The scattering parameter of the tail 1/r⁸ outside a hard core in four dimensions, ℓ = 0, bounded by its Born series

In the continuum in four dimensions, H = −∇² + g v(r) (ħ = 1, mass ½), with v(r) = 1/r⁸ outside a hard core at r = 1, where the wavefunction vanishes. At zero energy and ℓ = 0 the radial function R approaches 1 − a/r². How tightly do N Born terms confine a at g = −69 and g = 1000, and what changes with ℓ = 1?

Bounds are rounded outwards (lower ones down, upper ones up), as is the limit on the eigenvalues x, but coefficients in formulas go to the nearest. Percentages, except shares of μ, come from the printed numbers.

Expand r²R = Σ(−g)ⁿfₙ from the free solution f₀ = r² − 1. Later orders are bounded and solve −fₙ₊₁″ + fₙ₊₁′/r = v fₙ with fₙ₊₁(1) = 0. Then a = 1 + m₀g − m₁g² + m₂g³ − …, with mₙ = fₙ₊₁(∞).

v f₀ = 1/r⁶ − 1/r⁸
f₁ = 1/48 − 1/(24r⁴) + 1/(48r⁶)
m₀ = 1/48 ≈ 0.02083333
v f₁ = 1/(48r⁸) − 1/(24r¹²) + 1/(48r¹⁴)
f₂ = 17/80640 − 1/(2304r⁶) + 1/(2880r¹⁰) − 1/(8064r¹²)
m₁ = 17/80640 ≈ 0.0002108135
v f₂ = 17/(80640r⁸) − 1/(2304r¹⁴) + 1/(2880r¹⁸) − 1/(8064r²⁰)
f₃ = 31/11612160 − 17/(3870720r⁶) + 1/(387072r¹²) − 1/(829440r¹⁶) + 1/(2903040r¹⁸)
m₂ = 31/11612160 ≈ 2.669615×10⁻⁶
m₃ ≈ 3.491946×10⁻⁸, m₄ ≈ 4.596961×10⁻¹⁰, m₅ ≈ 6.060109×10⁻¹², m₆ ≈ 7.991475×10⁻¹⁴

These are moments of a positive measure μ on the eigenvalues x of the Birman–Schwinger kernel K = √v (−∇²)⁻¹ √v, and a − 1 = ∫ g dμ/(1 + gx). Here Tr K = 1/48 ≈ 0.020833 and Tr K² = 1/5376 ≈ 0.00018601, which exceeds each x², so 0 < x < 1/73. For g > −73, Jensen's inequality for dμ shows that 1 + (g/48)/(1 + 17g/1680) is below a for repulsion and above it for attraction. For x dμ it gives a ≤ 1 + g/48 − (17g²/80640)/(1 + 31g/2448). For (1 − 73x)dμ, whose mean is (m₁ − 73m₂)/(m₀ − 73m₁) = 185/63216, it gives a ≥ 1 + 0.00692291g/(1 + 185g/63216) + 0.0139104g/(1 + g/73). With m₀m₂ − m₁² = 109/9754214400, m₀m₃ − m₁m₂ ≈ 1.6470×10⁻¹⁰ and m₁m₃ − m₂² ≈ 2.3465×10⁻¹³, the two-point Gauss rule sharpens the first formula to 1 + (g/48 + 0.0000962388g²)/(1 + 11027g/748176 + 0.0000209982g²). Decimals are shown rounded, while these formulas, the Born sums and the bounds use unrounded ones. The tables use such rules for N moments, fixing nodes at the ends of the range as needed (Radau, Lobatto), and gaps are relative to a − 1 as found by direct integration.

At g = −69 the sector has no bound state, since 69 < 73:
N | Born sum | lower | upper | gap
1 | −0.4375 | −25.3 | −0.4 | 206%
2 | −1.441 | −18.8 | −3.7 | 125%
3 | −2.318 | −17.2 | −8.3 | 74%
4 | −3.110 | −16.1 | −10.79 | 44%
5 | −3.829 | −13.5 | −11.073 | 20%
6 | −4.483 | −11.39 | −11.09284 | 2.5%
7 | −5.078 | −11.107 | −11.093626 | 0.11%
Direct integration (uncertified) gives −11.093655, so the four-term sum misses by 66% and the Gauss rule by 2.5%.

At g = 1000 the series diverges, its radius being below m₀/m₁ ≈ 98.82:
N | Born sum | lower | upper | gap
1 | 21.83 | 2.41 | 21.9 | 543%
2 | −189.0 | 2.87 | 7.50 | 129%
3 | 2481 | 3.70 | 6.41 | 75%
4 | −32440 | 4.18 | 5.76 | 44%
5 | 427300 | 4.24 | 4.78 | 15%
6 | −5633000 | 4.549 | 4.76 | 5.9%
7 | 7.428×10⁷ | 4.554 | 4.605 | 1.4%
Direct integration (uncertified) gives 4.592, so the upper bound has 74% of the slack at N = 4.

With ℓ = 1, R approaches r − a/r³, r³R = Σ(−g)ⁿfₙ, f₀ = r⁴ − 1 and −fₙ₊₁″ + 3fₙ₊₁′/r = v fₙ with fₙ₊₁(1) = 0:
v f₀ = 1/r⁴ − 1/r⁸
f₁ = 1/15 − 1/(12r²) + 1/(60r⁶)
m₀ = 1/15 ≈ 0.06666667
v f₁ = 1/(15r⁸) − 1/(12r¹⁰) + 1/(60r¹⁴)
f₂ = 19/57600 − 1/(900r⁶) + 1/(1152r⁸) − 1/(11520r¹²)
m₁ = 19/57600 ≈ 0.0003298611
v f₂ = 19/(57600r⁸) − 1/(900r¹⁴) + 1/(1152r¹⁶) − 1/(11520r²⁰)
f₃ = 293/99792000 − 19/(3456000r⁶) + 1/(172800r¹²) − 1/(290304r¹⁴) + 1/(4561920r¹⁸)
m₂ = 293/99792000 ≈ 2.936107×10⁻⁶
m₃ ≈ 2.806489×10⁻⁸
Now Tr K = 1/60 ≈ 0.016667 and Tr K² = 1/9600 ≈ 0.00010417, so 0 < x < 1/97. For g > −97, 1 + 0.0396713g/(1 + 8993g/6919605) + 0.0269954g/(1 + g/97) ≤ a ≤ 1 + g/15 − (19g²/57600)/(1 + 586g/65835). At g = −69 that is −8.46 ≤ a ≤ −7.67, around the integrated −8.072, a gap of 8.7% instead of 74%. The Gauss rule 1 + (g/15 + 3707g²/10233600)/(1 + 83g/7995 + 7.32513×10⁻⁶ g²) gives a ≤ −8.026. Numerically, the largest x is 1/102.6 instead of 1/75.83, and its share of μ 45% instead of 73%.